Temple's bound for Li₂H₄⁹⁺ as a piece of the triangular lattice

Nuclei 1–6, of charges 3, 3, 1, 1, 1, 1, are fixed in the xy plane at (0,1), (0,3), (1,0), (1,2), (1,4) and (3,2), with x in units of 0.25 and y in units of 0.25√3. An electron in ℝ³, at distances r₁, …, r₆ from them, has H = −½Δ − 3/r₁ − 3/r₂ − 1/r₃ − 1/r₄ − 1/r₅ − 1/r₆ in atomic units. We enclose its ground energy E from a trial function's mean ⟨H⟩ and variance σ².

Bounds are rounded outwards (lower ones down, upper ones up), and gaps come from the printed numbers. Each basis's ⟨H⟩ and Eckart's numerator are rounded up, and ρ and Eckart's denominator down.

The point group C₂v makes the sites within {1,2} and {3,5} equivalent. The distances, which the sums use unrounded, are
site | to 1 | to 2 | to 3 | to 4 | to 5 | to 6 | others' charge/distance, summed | ⟨H⟩ in its 1s orbital
1 | 0 | 0.866 | 0.5 | 0.5 | 1.32 | 0.866 | 9.37 | −13.3
3 | 0.5 | 1.32 | 0 | 0.866 | 1.73 | 1 | 11.0 | −7.11
4 | 0.5 | 0.5 | 0.866 | 0 | 0.866 | 0.5 | 16.3 | −8.32
6 | 0.866 | 0.866 | 1 | 0.5 | 1 | 0 | 10.9 | −7.50

The ground state has no node, so the group leaves it unchanged, and all trial functions below are invariant too. If ρ is at most the next level of that symmetry, then ⟨(H−E)(H−ρ)⟩ ≥ 0, so E ≥ ⟨H⟩ − σ²/(ρ − ⟨H⟩) once ⟨H⟩ < ρ. Birman–Schwinger with N Sturmian shells on each of the 6 sites and a bounded tail certifies these floors under the first three such levels:
N | lowest | second | third | time
2 | −16.5 | −10.2 | −9.31 | 20 ms
4 | −15.1 | −8.67 | −7.22 | 20 ms
6 | −14.9 | −8.57 | −7.04 | 40 ms
8 | −14.9 | −8.55 | −7.01 | 0.1 s
12 | −14.9 | −8.54 | −7.00 | 1.5 s
13 | −14.83 | −8.536 | −6.999 | 2.6 s
So take ρ = −8.54.

As a first trial function u, add up
−e^(−1.2rᵢ²) + 10e^(−10rᵢ²) for i = 1,2;
e^(−10rᵢ²) for i = 3,5;
8e^(−1.2r₄²) + 7e^(−10r₄²);
−2e^(−1.2r₆²) + e^(−10r₆²).
With T = −½Δ and V = T − H, normalized u has ⟨T⟩ = 4.67, ⟨V⟩ = 19.07, ‖Tu‖² = 68.1, 2⟨Tu,Vu⟩ = 263.3 and ⟨V²⟩ = 433.7. So ⟨H⟩ is in [−14.41, −14.40] and σ² = ‖Hu‖² − ⟨H⟩² ≈ 68.1 − 263.3 + 433.7 − 207.4, from unrounded integrals, is at most 31.1, which gives E ≥ −14.41 − 31.1/5.86 ≥ −19.8.

Now give each site Gaussians with exponents 0.25×2.5ʲ, j = 0–31 for s, 1–10 for p, 1–6 for d and 2–4 for f, and keep their combinations of that symmetry; the interval integrals take 10 s. Temple uses the Ritz vector, and Lehmann's bound is Temple's maximized over the basis, which grows in j or in angular momentum, whichever gives the smaller σ². The split is the percentage of σ² within 0.04 of a site, from 0.04 to 0.4, and beyond 0.4 (uncertified).
basis | size | ⟨H⟩ | σ² ≤ | split | Temple | Lehmann | its gap/(−E)
s, j≤3 | 16 | −14.38 | 27.4 | 40/53/7 | −19.1 | −17.2 | 19%
s, j≤6 | 28 | −14.78 | 16.5 | 84/15/1 | −17.5 | −16.3 | 10%
s, j≤10 | 44 | −14.791 | 3.85 | 79/18/3 | −15.41 | −15.30 | 3.4%
s, j≤15 | 64 | −14.791 | 1.14 | 29/59/12 | −14.98 | −14.96 | 1.1%
sp, j≤15 | 124 | −14.8199 | 0.369 | 87/10/3 | −14.879 | −14.866 | 0.31%
sp, j≤20 | 144 | −14.8199 | 0.0817 | 41/44/15 | −14.833 | −14.832 | 0.082%
spd, j≤20 | 204 | −14.82083 | 0.0341 | 95/3/2 | −14.8263 | −14.8258 | 0.034%
spd, j≤25 | 224 | −14.820836 | 0.00500 | 68/22/10 | −14.82164 | −14.82158 | 0.0050%
spd, j≤31 | 248 | −14.820836 | 0.00194 | 16/58/26 | −14.82115 | −14.82110 | 0.0018%
spdf, j≤31 | 284 | −14.820843 | 0.00118 | 24/61/15 | −14.82104 | −14.82101 | 0.0011%
In the last row Temple's bound is 0.00118/6.28 ≈ 0.00019 under ⟨H⟩, and beats the Sturmian floor −14.83.

Raising the top exponent from 2.3×10⁷ to 2.2×10⁹ divides σ² by 6.8 and lifts Temple's bound by 0.0047, while the unrounded ⟨H⟩ moves by less than 10⁻⁹. A missing cusp costs variance in proportion to (charge × ψ)² at the site. The best ψ has |ψ| = 2.2 at {1,2}, |ψ| = 0.42 at {3,5}, |ψ| = 1.5 at {4} and |ψ| = 0.44 at {6}, which, counting every site, predicts shares of 97%, <1%, 3% and <1%; within 0.04 of the sites, the row spd, j≤20 has 97%, <1%, 3% and <1%. In the row s, j≤6, Lehmann's vector cuts Temple's error, measured from −14.820843, 1.8-fold although only 63% of it is the wanted state; 33% is the last row's second Ritz state, at −8.53.

Leaving out some of the 284 functions moves the two unrounded bounds as follows:
left out | ⟨H⟩ rises by | Lehmann falls by
j>10 | 4.9×10⁻⁵ | 0.16
exponents up to 0.625 | 1.1×10⁻⁵ | 3.3×10⁻⁵
p | 0.00054 | 0.011
d | 0.00024 | 0.0033
f | 7.5×10⁻⁶ | 9.1×10⁻⁵
those on {1,2} | 0.19 | 0.38
those on {3,5} | 0.0013 | 0.027
those on {4} | 0.0074 | 0.037
those on {6} | 0.00062 | 0.00099

With ρ = −10.2 from N = 2, Temple's last gap would be 0.00026 in place of 0.00019. Ignoring symmetry, ρ couldn't exceed the first excited level, about −11.80 (uncertified), which would widen the gap at least 2.0-fold. Lehmann's method with two levels under ρ = −7 gives E ≥ −14.82098. Its floor for the second level of this symmetry, with the second Ritz value, puts that level in [−8.53267, −8.53236], which is [6.28817, 6.28862] above E. By Eckart's inequality, at most (⟨H⟩ − E)/(ρ − E) ≤ 0.00014/6.28 ≤ 2.3×10⁻⁵ of the last Ritz vector's squared norm lies outside the true state. Altogether −14.82098 ≤ E ≤ −14.820843.